Certified bond orders and spin densities of a seven-site piece of the triangular lattice in the Hubbard model

The sites, with one orbital each, lie on a triangular grid:

   1   2
 3   4   5   6
           7

The 10 nearest-neighbour bonds are 1–2, 3–4–5–6–7, 1–3, 1–4, 2–4, 2–5 and 5–7. The Hamiltonian is H = −t Σ hᵢⱼ + U Σ nᵢ↑nᵢ↓, where hᵢⱼ = Σσ (c†ᵢσ cⱼσ + h.c.) hops along a bond. Here t = −1 and U = 8, so energies are in units of |t|.

Consider the lowest state of this finite lattice model with seven electrons and total spin S = Sᶻ = 1/2, or the equal mixture if there are several. We bound its expectation values of 12 local operators X, such as h₂₄, Sᶻ₃, n₃↑n₃↓ and S₆·S₇. A bond's order is ⟨hᵢⱼ⟩/2.

Bounds are rounded outwards (lower ones down, upper ones up, after a tiny safety margin that can shift even round values). Ratios and percentages come from the printed numbers.

The one-electron levels are −1.844, −1.541, −1, −0.676, 0.189, 1.778 and 3.094, so seven free electrons leave an open shell, with one in the orbital at −0.676. Site by site, the frontier orbital is (0.64, 0.29, −0.25, −0.47, −0.36, 0.22, 0.22) at −0.676. A Lanczos vector of spin 1/2 over 1225 determinants shows that the lowest doublet has ⟨H⟩ ≤ −2.3780, against −1.7440 for the best determinant found, a correlation energy of 0.6340. So that doublet's ⟨X⟩ lies between the least and greatest values over all moments that obey its ceiling on ⟨H⟩, make ⟨A†B⟩ a positive semidefinite matrix, and have ⟨A†Z⟩ = 0 for Z = Σnᵢ − 7 and the total Sᶻ − 1/2 and S⁺. They are also invariant under the symmetry (6↔7). A and B run over 1, cᵢσ, nᵢ, nᵢ↑nᵢ↓, cᵢ↑cᵢ↓ and the spins Sᵢ and the families below, together with adjoints, spin-rotated images and i ↔ j.

level | added | moments | ⟨H⟩ ≥ | room under the ceiling | room/correlation energy | seconds for all X
1 | nᵢ↓cᵢ↑ on the 7 sites | 317 | −3.7092 | 1.3312 | 210% | 1.6
2 | Sᶻᵢcⱼ↑ + S⁻ᵢcⱼ↓ on the 10 bonds | 843 | −2.7219 | 0.3439 | 54% | 10
3 | Sᶻᵢcₖ↑ + S⁻ᵢcₖ↓ on the 7 pairs i, k two bonds apart; c†ᵢσ cⱼσ′ and cᵢσ cⱼσ′ on the 10 bonds | 1863 | −2.6053 | 0.2273 | 36% | 92
4 | stationarity conditions, ⟨[H, A†B]⟩ = 0, true of any eigenstate, for A and B of the form cᵢ↑ or nᵢ↓cᵢ↑ | 1919 | −2.6013 | 0.2233 | 35% | 98

Each end of each interval on ⟨X⟩ has its own verified certificate.

X | free electrons | level 1 | level 2 | level 3 | level 4 | symmetry-averaged trial state
h₁₂ | −0.859 | [−1.72, 0.76] | [−1.31, 0.12] | [−1.222, 0.053] | [−0.950, 0.015] | −0.674
h₁₃ | −1.054 | [−1.77, 0.72] | [−1.34, 0.13] | [−1.251, 0.079] | [−0.953, 0.026] | −0.316
h₁₄ | −0.520 | [−1.69, 0.72] | [−1.18, 0.19] | [−1.051, 0.133] | [−0.890, 0.066] | −0.263
h₂₄ | −0.807 | [−1.68, 0.71] | [−1.19, 0.18] | [−1.074, 0.120] | [−0.904, 0.053] | −0.244
h₆₇ | −1.680 | [−1.81, 0.68] | [−1.44, 0.09] | [−1.321, 0.023] | [−0.960, −0.001] | −0.897
h₂₄ − h₆₇ | 0.873 | [−1.70, 1.91] | [−1.00, 1.33] | [−0.848, 1.222] | [−0.727, 0.927] | 0.653
Sᶻ₃ | 0.030 | [−0.26, 0.51] | [−0.25, 0.50] | [−0.245, 0.491] | [−0.240, 0.486] | 0.282
Sᶻ₄ | 0.112 | [−0.25, 0.51] | [−0.25, 0.49] | [−0.162, 0.481] | [−0.159, 0.473] | −0.149
n₃↑n₃↓ | 0.125 | [−0.01, 0.37] | [−0.001, 0.167] | [−0.001, 0.137] | [0.005, 0.098] | 0.028
n₄↑n₄↓ | 0.318 | [−0.01, 0.43] | [−0.001, 0.195] | [0.000, 0.161] | [0.006, 0.123] | 0.042
S₅·S₆ | −0.057 | [−0.75, 0.75] | [−0.46, 0.12] | [−0.447, 0.074] | [−0.438, 0.072] | −0.002
S₆·S₇ | −0.264 | [−0.76, 0.76] | [−0.74, 0.25] | [−0.728, 0.238] | [−0.696, 0.233] | −0.686

Level 4 proves that the interaction lowers ⟨n₃↑n₃↓⟩. No level proves that ⟨h₂₄⟩ > ⟨h₆₇⟩, that the interaction lowers ⟨S₆·S₇⟩ or that the spin density on site 4 is negative, as in the trial state. Subtracting level 4's intervals of h₂₄ and h₆₇ would give [−0.903, 1.013], 1.16 times as wide as bounding the difference itself. Stationarity narrows the intervals by 1% for Sᶻ₃ up to 33% for n₃↑n₃↓.

A worse trial state raises the ceiling. At level 3 the interval for h₆₇ then grows like this:

ceiling raised by | room | interval | width/√room
0 | 0.2273 | [−1.321, 0.023] | 2.8
0.2 | 0.4273 | [−1.504, 0.162] | 2.5
0.7 | 0.9273 | [−1.755, 0.453] | 2.3
3 | 3.2273 | [−2.001, 1.439] | 1.9

From the first row to the third, the width goes as the room to the power 0.35.